A ladder of bounds on the lowest ¹Σ⁺, ³Σ⁺ and ³Π levels of Li₃H⁸⁺ (line with spacings R, 3R/2 and R, R = 1 bohr)

Two electrons move in the continuum around fixed nuclei: Li(1), Li(2), Li(3) and H lie on a line in that order, with spacings R, 3R/2 and R, where R = 1. In atomic units Ĥ = h₁ + h₂ + 1/r₁₂, with h = −∇²/2 − 3/r_Li(1) − 3/r_Li(2) − 3/r_Li(3) − 1/r_H. Energies omit the nuclear repulsion, 3/1 + 9/1 + 9/1.5 + 3/2.5 + 9/2.5 + 3/3.5 ≈ 23.657. The point group is C∞v, of whose rotations about the z axis only multiples of 45° are used to sort the states. In each of the sectors ¹Σ⁺ (totally symmetric), ³Σ⁺ and ³Π (transforming like x), the levels are E₀ ≤ E₁ ≤ …, with each multiplet counted once. Enclose E₀.

Bounds are rounded outwards (lower ones and ρ down, upper ones up). Percentage gaps come from the printed numbers.

The simplest bound unites the centres. With the hydrogen-like g_A = −∇²/2 − 10/r_A, h = (3/10)g_Li(1) + (3/10)g_Li(2) + (3/10)g_Li(3) + (1/10)g_H, so dropping the repulsion and filling each g's shells gives at least −100 for singlets (1s²) and −62.5 for triplets (1s 2s). The states of h below −2.36 are counted by the eigenvalues above 1 of its Birman–Schwinger kernel. Expanding that in 2024 Sturmians, with a bound on the rest, shows that eigenvalue number 27 is at most 0.992, so there are only 26: 10×σ + 5×π + 2×δ + φ. Gaussian orbitals |i⟩ approximate those, and 3×σ + 2×π more allow for correlation. Bounds on their residuals prove h ≥ Σ eᵢ|i⟩⟨i| − 2.36(1 − P), where P projects on all 33. These are the main ones used below, with their radius about the centre of charge, their mean inverse distance from each kind of centre (which shows where they sit) and their e:

orbital | √⟨r²⟩ | ⟨1/r_Li(1)⟩ | ⟨1/r_Li(2)⟩ | ⟨1/r_Li(3)⟩ | ⟨1/r_H⟩ | e
1σ | 0.922 | 1.57 | 2.54 | 0.61 | 0.37 | −10.224
2σ | 1.22 | 0.79 | 0.77 | 2.59 | 0.86 | −8.762
3σ | 1.28 | 2.19 | 1.63 | 0.94 | 0.45 | −8.149
1π | 1.27 | 0.82 | 1.06 | 0.62 | 0.40 | −5.414
4σ | 1.5 | 0.61 | 1.03 | 1.02 | 0.90 | −5.003
2π | 1.6 | 0.64 | 0.69 | 0.85 | 0.58 | −4.451
3π | 2.0 | 0.67 | 0.69 | 0.61 | 0.52 | −3.453

¹Σ⁺ has 13·14/2 (σ⊗σ) + 7·8/2 (π⊗π) + 2·3/2 (δ⊗δ) + 1·2/2 (φ⊗φ) = 123 configurations. ³Σ⁺ has 13·12/2 (σ⊗σ) + 7·6/2 (π⊗π) + 2·1/2 (δ⊗δ) = 100 configurations. ³Π has 13·7 (σ⊗π) + 7·2 (π⊗δ) + 2·1 (δ⊗φ) = 107 configurations. Without repulsion a configuration has its bare energy, the sum of its e. A state with an electron outside P is only known to lie above −10.224 − 2.36 = −12.584, a ceiling on every bound from these orbitals. Bazley's projection restores part of the repulsion: by Cauchy–Schwarz, 1/r₁₂ is at least the operator that is (Q r₁₂ Q)⁻¹ on a set Q of configurations and 0 elsewhere, so that replacement lowers every level.

Alone in Q, a configuration is lifted by 1/⟨r₁₂⟩, which is less than its true ⟨1/r₁₂⟩, while the others stay at their bare energies. The lowest few are:

sector | configuration | bare | ⟨r₁₂⟩ | bare + 1/⟨r₁₂⟩ | ⟨1/r₁₂⟩
¹Σ⁺ | (1σ)² | −10.224 − 10.224 = −20.448 | 0.8290 | −19.24 | 1.65
¹Σ⁺ | 1σ 2σ | −10.224 − 8.762 = −18.986 | 1.599 | −18.36 | 0.826
¹Σ⁺ | 1σ 3σ | −10.224 − 8.149 = −18.373 | 0.9671 | −17.34 | 1.67
¹Σ⁺ | (2σ)² | −8.762 − 8.762 = −17.524 | 1.144 | −16.65 | 1.50
³Σ⁺ | 1σ 2σ | −10.224 − 8.762 = −18.986 | 1.779 | −18.42 | 0.639
³Σ⁺ | 1σ 3σ | −10.224 − 8.149 = −18.373 | 1.270 | −17.59 | 0.905
³Σ⁺ | 2σ 3σ | −8.762 − 8.149 = −16.911 | 2.196 | −16.46 | 0.528
³Σ⁺ | 1σ 4σ | −10.224 − 5.003 = −15.227 | 1.748 | −14.65 | 0.719
³Π | 1σ 1π | −10.224 − 5.414 = −15.638 | 1.351 | −14.90 | 0.875
³Π | 1σ 2π | −10.224 − 4.451 = −14.675 | 1.823 | −14.13 | 0.652
³Π | 2σ 1π | −8.762 − 5.414 = −14.176 | 1.812 | −13.62 | 0.639
³Π | 1σ 3π | −10.224 − 3.453 = −13.677 | 1.964 | −13.17 | 0.640

With Q made of all configurations of the lowest orbitals (46 s in all), each sector's first two levels are bounded as follows:

orbitals | size of Q in ¹Σ⁺ | E₀ ≥ | E₁ ≥ | size of Q in ³Σ⁺ | E₀ ≥ | E₁ ≥ | size of Q in ³Π | E₀ ≥ | E₁ ≥
1 | 1 | −19.242 | −18.986 | 0 | −18.986 | −18.373 | 0 | −15.638 | −14.675
2 | 3 | −19.233 | −18.373 | 1 | −18.424 | −18.373 | 0 | −15.638 | −14.675
3 | 6 | −19.173 | −18.326 | 3 | −18.402 | −17.557 | 0 | −15.638 | −14.675
5 | 7 | −19.165 | −18.326 | 3 | −18.402 | −17.557 | 3 | −14.894 | −14.675
7 | 16 | −19.135 | −18.306 | 10 | −18.391 | −17.540 | 5 | −14.886 | −14.675
11 | 31 | −19.127 | −18.301 | 22 | −18.388 | −17.524 | 14 | −14.875 | −14.102
18 | 47 | −19.116 | −18.298 | 34 | −18.387 | −17.520 | 36 | −14.851 | −14.088
26 | 74 | −19.113 | −18.296 | 56 | −18.386 | −17.518 | 62 | −14.849 | −14.074
29 | 91 | −19.106 | −18.294 | 71 | −18.385 | −17.514 | 80 | −14.847 | −14.070
33 | 123 | −19.080 | −18.289 | 100 | −18.383 | −17.504 | 107 | −14.832 | −14.065

For a normalized ψ of K symmetrized correlated Gaussians, λ = ⟨Ĥ⟩ is an upper bound and r = (Ĥ − λ)ψ is the residual. If λ < ρ ≤ E₁, then (Ĥ − E₀)(Ĥ − ρ) ≥ 0, which gives Temple's E₀ ≥ λ − ‖r‖²/(ρ − λ). Even with half its kinetic energy, h is certified to stay above −16.9. So with T the electrons' kinetic energy and any s > 0, Ĥ + c ≥ (T + s)/2 for c = 33.8 + s/2. Dividing the product by Ĥ + c discounts the residual's short wavelengths, and gives the weighted bound E₀ ≥ λ − μ(ρ + c)/(ρ − λ) for a certified μ ≥ 2⟨r|(T + s)⁻¹|r⟩. Both norms are rounded up far enough to cover the rounding of λ.

¹Σ⁺ has ρ = −18.289, s = 5 and c = 36.3:

K | λ | ‖r‖² | μ | Temple's bound | weighted bound | seconds
4 | −18.597 | 39.5 | 0.506 | −146.9 | −48.187 | 0.3
8 | −18.804 | 28.4 | 0.195 | −74.0 | −25.624 | 0.6
16 | −18.898 | 23.6 | 0.115 | −57.7 | −22.300 | 1.3
32 | −18.944 | 15.1 | 0.0295 | −42.0 | −19.756 | 2.4
64 | −18.955 | 6.57 | 0.00487 | −28.82 | −19.087 | 5.1
128 | −18.9572 | 2.69 | 0.000473 | −22.99 | −18.9700 | 16
256 | −18.95741 | 1.09 | 4.42×10⁻⁵ | −20.59 | −18.95861 | 62

In the last row ρ − λ = 0.66841, so the weighted bound subtracts 4.42×10⁻⁵·18.011/0.66841 ≤ 0.00120.

³Σ⁺ has ρ = −17.504, s = 5 and c = 36.3:

K | λ | ‖r‖² | μ | Temple's bound | weighted bound | seconds
4 | −17.933 | 46.9 | 0.710 | −127.3 | −49.041 | 0.3
8 | −18.183 | 34.4 | 0.248 | −68.9 | −25.049 | 0.5
16 | −18.308 | 25.8 | 0.107 | −50.4 | −20.810 | 1.0
32 | −18.349 | 14.0 | 0.0224 | −35.0 | −18.848 | 2.2
64 | −18.3583 | 6.44 | 0.00336 | −25.90 | −18.4323 | 5.6
128 | −18.35960 | 2.49 | 0.000381 | −21.27 | −18.36797 | 17
256 | −18.359728 | 0.962 | 3.55×10⁻⁵ | −19.49 | −18.360508 | 64

In the last row ρ − λ = 0.855728, so the weighted bound subtracts 3.55×10⁻⁵·18.796/0.855728 ≤ 0.000780.

³Π has ρ = −14.065, s = 10 and c = 38.8 (its Gaussians also reach ³Φ, which Bazley's bound puts above −12.584):

K | λ | ‖r‖² | μ | Temple's bound | weighted bound | seconds
4 | −14.525 | 21.7 | 0.265 | −61.7 | −28.775 | 0.3
8 | −14.684 | 14.7 | 0.122 | −38.5 | −19.560 | 0.7
16 | −14.761 | 12.0 | 0.0536 | −32.1 | −16.666 | 1.5
32 | −14.786 | 7.07 | 0.0133 | −24.60 | −15.243 | 3.8
64 | −14.7922 | 3.64 | 0.00290 | −19.80 | −14.8909 | 9.8
128 | −14.7933 | 1.65 | 0.000524 | −17.06 | −14.8111 | 30
256 | −14.79354 | 0.650 | 0.000114 | −15.686 | −14.79742 | 96

In the last row ρ − λ = 0.72854, so the weighted bound subtracts 0.000114·24.735/0.72854 ≤ 0.00388.

Here are the lower bounds together. In brackets is each one's gap to the best upper bound, relative to the ionization energy (the ion's ground energy, from a separate trial function, less this level's upper bound: −10.214 + 18.957 = 8.743 for ¹Σ⁺, −10.214 + 18.359 = 8.145 for ³Σ⁺, −10.214 + 14.793 = 4.579 for ³Π).

method | ¹Σ⁺ | ³Σ⁺ | ³Π
united centres | −100 (927%) | −62.5 (542%) | −62.5 (1042%)
bare | −20.448 (17%) | −18.986 (7.7%) | −15.638 (18%)
Bazley, one configuration | −19.242 (3.3%) | −18.424 (0.79%) | −14.898 (2.3%)
Bazley, 33 orbitals | −19.080 (1.4%) | −18.383 (0.29%) | −14.832 (0.84%)
Temple | −20.59 (19%) | −19.49 (14%) | −15.686 (19%)
weighted | −18.95861 (0.014%) | −18.360508 (0.0096%) | −14.79742 (0.085%)
E₀ ∈ | [−18.95861, −18.95741] | [−18.360508, −18.359728] | [−14.79742, −14.79354]

³Σ⁺ − ¹Σ⁺ is in [0.596902, 0.598882], and the first row whose bound on ³Σ⁺ proves that order is "Bazley, one configuration". ³Π − ¹Σ⁺ is in [4.15999, 4.16507], and the first row whose bound on ³Π proves that order is "bare". Adding at least 23.657 for the centres puts ¹Σ⁺ above 4.698, at least 13.698 above separated ground-state Li²⁺ + Li²⁺ + Li³⁺ + H⁺ (−9/2 − 9/2 = −9). Adding at least 23.657 for the centres puts ³Σ⁺ above 5.296, at least 14.296 above separated ground-state Li²⁺ + Li²⁺ + Li³⁺ + H⁺. The lowest triplet is ³Σ⁺, as the same methods give ³Π ≥ −14.79742, ³Δ ≥ −13.182 and at least −12.584 in every other sector. The last trial functions have these means, which are not bounds (Σ runs over the electrons, and equivalent centres are averaged):

state | kinetic energy | r₁₂ | 1/r₁₂ | Σ1/r_Li(1) | Σ1/r_Li(2) | Σ1/r_Li(3) | Σ1/r_H
¹Σ⁺ | 7.864 | 1.06 | 1.285 | 3.194 | 4.454 | 1.455 | 0.798
³Σ⁺ | 8.833 | 1.90 | 0.584 | 2.298 | 3.120 | 3.408 | 1.297
³Π | 6.332 | 1.52 | 0.779 | 2.348 | 3.400 | 1.285 | 0.806